A moment bootstrap for the attractive Hubbard model on the sawtooth chain at n = 1/2

Spin-½ electrons move on an infinite one-dimensional lattice with sites A and B in each cell. Each cell's bonds, with the far end's cell offset in brackets, are of two types:
  α (base): A–A(1)
  β (teeth): A–B, B–A(1)
Coordination numbers are 4 for A, and 2 for B.

  H = −Σ_bonds t T_ij + Σ_sites U d_i,

with T_ij = Σ_σ (c†_iσ c_jσ + h.c.), n_i = n_i↑ + n_i↓ and d_i = n_i↑ n_i↓. Here t = 1 and U = −4. There are n = 1/2 electrons per site, or 1 per cell, and e is the ground-state energy per site. Which families of operators raise the lower bound on e most?

Bounds on e are rounded outwards (lower ones down, upper ones up). Gaps and percentages come from the rounded bounds.

For any operators O_a, the matrix ⟨O_a† O_b⟩ is positive semidefinite. The expectation values (moments) of a ground state averaged over the symmetries of H obey this. So the least energy of all symmetric moments that do, and that have the given density, is a lower bound, which a sum of squares certifies. Sites are named by position, so B1 is site B of cell 1. The equations of motion
  [c↑(A1), H] = −[c↑(A0) + c↑(B0) + c↑(B1) + c↑(A2)] − 4 n↓(A1) c↑(A1),
  [c↑(B0), H] = −[c↑(A0) + c↑(A1)] − 4 n↓(B0) c↑(B0)
suggest which O to try.

Positive density matrices on single bonds, kept throughout, give e ≥ −2.15852. At that optimum the amplitudes g = ⟨c†_i↑ c_j↑⟩ around site A have Σg² = 2 × 0.308² + 2 × 0.224² ≈ 0.290, above Pauli's limit ⟨n↑⟩(1 − ⟨n↑⟩) = 0.351 × 0.649 ≈ 0.228. Operators are taken from windows: those of radius 0 to 5, counted in bonds, around the site B0 hold 1, 3, 7, 11, 15 and 19 sites. Taking as O every c_i and c†_i in the largest window gives −2.06633. That optimum has Σg² = 2 × 0.250² + 2 × 0.192² ≈ 0.199. The site is empty, spin up, spin down or doubly occupied with probabilities 0.5883, 0.05035, 0.05035 and 0.3110, for which Cauchy–Schwarz allows 0.05035(√0.5883 + √0.3110)² ≈ 0.088, so no state has these moments. Adding b_iσ = (2n_i,−σ − 1)c_iσ gives −1.75411. With windows of radius 0, 1, 2, 3 and 5 this bound is −2.15852, −2.06663, −1.78551, −1.75945 and −1.75411.

Upper bounds come from trial states. Uncorrelated sites, filled at random so as to minimize just the on-site terms, have energy −1. A BCS state (on-site pair amplitudes up to 0.25) gives e ≤ −1.61018. Matrix-product states of bond dimension 16, 40 and 100 give e ≤ −1.68289, −1.68603 and −1.68631. A gap is the distance from a lower bound to −1.68631, relative to the energy −1 + 1.68631 = 0.68631 gained over the uncorrelated sites.

Each round now tries every remaining family and keeps the best. One-site operators fill the window of radius 2, and the others that of radius 1, which has 3 bonds. Here a pair i, j is a bond; a triple i, j, k is any three connected sites; ñ_i = n_i − 1; S is the spin. Adjoints and all spin components are included. The 3-site ρ is the density matrix of the sites A0 B0 A1, B0 A1 B1, A0 A1 B1 and A0 A1 A2. A ground state also has ⟨[H, O]⟩ = 0, which is tried for number-conserving O of low degree whose equation needs no new moments. Each entry is the rise of the rounded lower bound, in percent of the distance 0.06780 from −1.75411 to the upper bound, and 0 stands for anything under 0.05.
family | new moments at first | round 1 | round 2 | round 3 | round 4 | round 5 | round 6
{n_i, n_i², S_i, c†_i c_j} | 52 | 0.4 | 0 | 0 | 0 | 0 | 0
{c_i c_i, c_i c_j} | 18 | 0 | 0 | 0 | 1.2 | 0 | 0
ñ_i c_j | 103 | 14.2 | 4.3 | 3.6 | 4.2 | 3.7 | kept
S_i c_j | 104 | 15.0 | kept | kept | kept | kept | kept
c†_i c_j c_j | 106 | 8.0 | 5.5 | 7.1 | kept | kept | kept
S_i S_j | 2 | 0 | 0 | 0 | 0 | 0 | 0
{c†_i b_j, b†_i b_j} | 26 | 0 | 0 | 0 | 0 | 0 | 0
S_i b_j | 104 | 4.9 | 4.2 | 4.8 | 3.2 | 1.6 | 1.3
c†_i c_j c_k | 109 | 0.4 | 5.9 | kept | kept | kept | kept
3-site ρ | 210 | 6.8 | 5.4 | 3.1 | 4.6 | kept | kept
⟨[H, O]⟩ = 0 | 0 | 5.9 | 1.2 | 1.5 | 1.5 | 2.3 | 5.6
Once S_i c_j is in, the gain from c†_i c_j c_k grows from 0.4% to 5.9%. Once ñ_i c_j is in, the gain from ⟨[H, O]⟩ = 0 grows from 2.3% to 5.6%. Most of what ñ_i c_j offered in round 1 is also supplied by S_i c_j. Most of what ⟨[H, O]⟩ = 0 offered in round 1 is also supplied by S_i c_j.

In the ladder each row adds to those above it. The last columns are some uncertified means at one optimum. Sums and limits use their unrounded values.
added | moments | largest matrix | seconds for this solve alone | lower bound | gap | d_i on A | d_i on B | T_ij on α | T_ij on β | S_i·S_j on α | Σg² | its Cauchy–Schwarz limit
bonds only | 22 | 4 | <0.1 | −2.15852 | 69% | 0.261 | 0.063 | 1.231 | 0.896 | −0.136 | 0.290 | 0.143
c_i | 46 | 19 | <0.1 | −2.06633 | 55% | 0.311 | 0.088 | 1.001 | 0.767 | −0.076 | 0.199 | 0.088
b_i | 102 | 38 | <0.1 | −1.75411 | 9.9% | 0.238 | 0.071 | 0.832 | 0.721 | −0.066 | 0.151 | 0.176
S_i c_j | 206 | 44 | <0.1 | −1.74396 | 8.4% | 0.234 | 0.073 | 0.848 | 0.707 | −0.045 | 0.152 | 0.182
c†_i c_j c_k | 315 | 50 | 0.2 | −1.73993 | 7.8% | 0.234 | 0.071 | 0.854 | 0.704 | −0.046 | 0.153 | 0.183
c†_i c_j c_j | 410 | 56 | 0.2 | −1.73512 | 7.1% | 0.232 | 0.069 | 0.851 | 0.707 | −0.048 | 0.153 | 0.184
3-site ρ | 568 | 56 | 0.4 | −1.73202 | 6.7% | 0.231 | 0.068 | 0.850 | 0.709 | −0.049 | 0.153 | 0.185
ñ_i c_j | 648 | 62 | 0.5 | −1.72951 | 6.3% | 0.231 | 0.067 | 0.851 | 0.709 | −0.050 | 0.153 | 0.186
⟨[H, O]⟩ = 0 | 648 | 62 | 0.5 | −1.72569 | 5.7% | 0.235 | 0.060 | 0.869 | 0.701 | −0.053 | 0.156 | 0.191
all the others at once | 774 | 68 | 0.8 | −1.72510 | 5.7% | 0.235 | 0.060 | 0.868 | 0.702 | −0.053 | 0.156 | 0.191
A spin with four neighbours has Σ_j S_i·S_j ≥ −1.5. In the row 'c_i', site A holds a spin with probability 0.101, which allows −0.152, yet the sum is −0.302. The later rows respect this to 0.01 at that site.

From the bound −1.72569 after round 6, leaving out c_i costs 0.13559; b_i costs 0.04765; S_i c_j costs 0.00836; c†_i c_j c_j costs 0.00773; ñ_i c_j costs 0.00476; ⟨[H, O]⟩ = 0 costs 0.00382; 3-site ρ costs 0.00373; c†_i c_j c_k costs 0.00178.

The gap 0.03879 of the best bound splits among the terms of H by the difference of their uncertified means:
term | coefficient per site | mean in the bound | in the best trial state | part of the gap
d_i on A | −2 | 0.23453 | 0.21765 | 0.034
d_i on B | −2 | 0.06007 | 0.06333 | −0.007
T_ij on α bonds | −0.5 | 0.86840 | 0.83858 | 0.015
T_ij on β bonds | −1 | 0.70169 | 0.70508 | −0.003

Result: −1.72510 ≤ e ≤ −1.68631, a gap of 5.7%. The best mean-field energy found, −1.61018, is too high by 0.07613 to 0.11492.